A one-dimensional cluster A₃B with contact forces

The real line holds three bosons A of mass 9 and one particle B of mass 2. H = Σpᵢ²/2mᵢ + Σgᵢⱼδ(xᵢ − xⱼ) over six pairs (ħ = 1), where g(AA) = −1 and g(AB) = −3. Is A₃B stable, and where is the bottom E of its spectrum?

Decimal bounds, including those on the margin of stability, are rounded outwards (lower ones down, upper ones up). Percentages come from the printed bounds.

A pair of reduced mass μ has the cusp exp(−κ|x|), with κ = −μg: κ(AA) = 1 × 9/2 = 9/2 and κ(AB) = 3 × 18/11 = 54/11. So A₂ is bound at −½ × 9/2 × 1 = −9/4 and AB is bound at −½ × 54/11 × 3 = −81/11.

Hall–Post: the internal kinetic energy is the sum of the pairs' relative ones with weights (mᵢ + mⱼ)/29, and each weight divides that pair's energy. That gives E ≥ −3 × (9/4)/(18/29) − 3 × (81/11)/(11/29) = −66903/968 ≥ −69.1147.

Barta: E is at least the least Hψ/ψ of any positive ψ. The product ψ of the six cusps cancels every δ, and decays in each gap at the rate a = Σκ of the pairs spanning it. With vᵢ = −∂ᵢ ln ψ/mᵢ, the two orderings up to reflection have
ordering | a | v | Hψ/ψ = −Σ½mv² | probability
AAAB | 153/11, 207/11, 162/11 | −17/11, −6/11, 5/11, 81/11 | −2601/242 − 162/121 − 225/242 − 6561/121 = −8136/121 | 17/35
AABA | 153/11, 207/11, 153/11 | −17/11, −6/11, 27/11, 17/11 | −2601/242 − 162/121 − 729/121 − 2601/242 = −3492/121 | 18/35
The least value, in AAAB, proves E ≥ −8136/121 ≥ −67.2397. The probabilities go as 1/Πa, and averaging gives E ≤ −18288/385 ≤ −47.5012.

The v need not be a gradient. Squaring ∂ᵢ + mᵢvᵢ proves E ≥ −max Σ½mv² whenever the separation speeds of two neighbours, before and after their exchange, add up to at least −2g: 2 for AA and 6 for AB. The optimum rounds to this, with v reversed and negated in mirror images.
ordering | v | Σ½mv²
AAAB | −1.46, −0.46, 0.54, 6.22 | 50.545
AABA | −1.93, −0.93, 2.07, 2.39 | 50.64345
In AAAB, for instance, AA has 2 × 1 = 2 and AB has 5.68 + 0.32 = 6 with AABA. Hence E ≥ −50.64345.

For an upper bound, let the rate in a gap depend freely on the two groups that it separates: a = 16.1 for A–A₂B, 12.9 for B–A₃ and 20.4 for A₂–AB.
ordering | probability | v | Σ½mv² | contacts Σga
AAAB | 0.5552 | −161/90, −43/90, 5/6, 6.45 | 60.16 | −16.1 − 20.4 − 38.7 = −75.2
AABA | 0.4448 | −161/90, −43/90, 2.15, 161/90 | 34.45 | −16.1 − 61.2 − 48.3 = −125.6
The unrounded entries give E ≤ −48.8980, and sums of 3, 8 and 24 such functions, with identical particles told apart and then symmetrized, give −49.1583, −49.3022 and −49.3313 (0.85 s).

Against E ≤ −49.3313, relative gaps are 40% for Hall–Post, 36% for Barta and 2.5% for the unrounded v, whose bound is −50.5811 (5 ms). Uncertified, the optimum's multipliers (and the trial state) give probability 0.634 (0.577) to AAAB and 0.366 (0.423) to AABA, while ⟨δ⟩ is 8.55 (9.02) for AA and 8.39 (7.96) for AB.

The same bound on the fragments gives thresholds of at least −23.6684 for A + A₂B, −423/44 for A₂ + AB and −9 for B + A₃. So A₃B is stable, by at least 25.6629, or about 52% of |E|.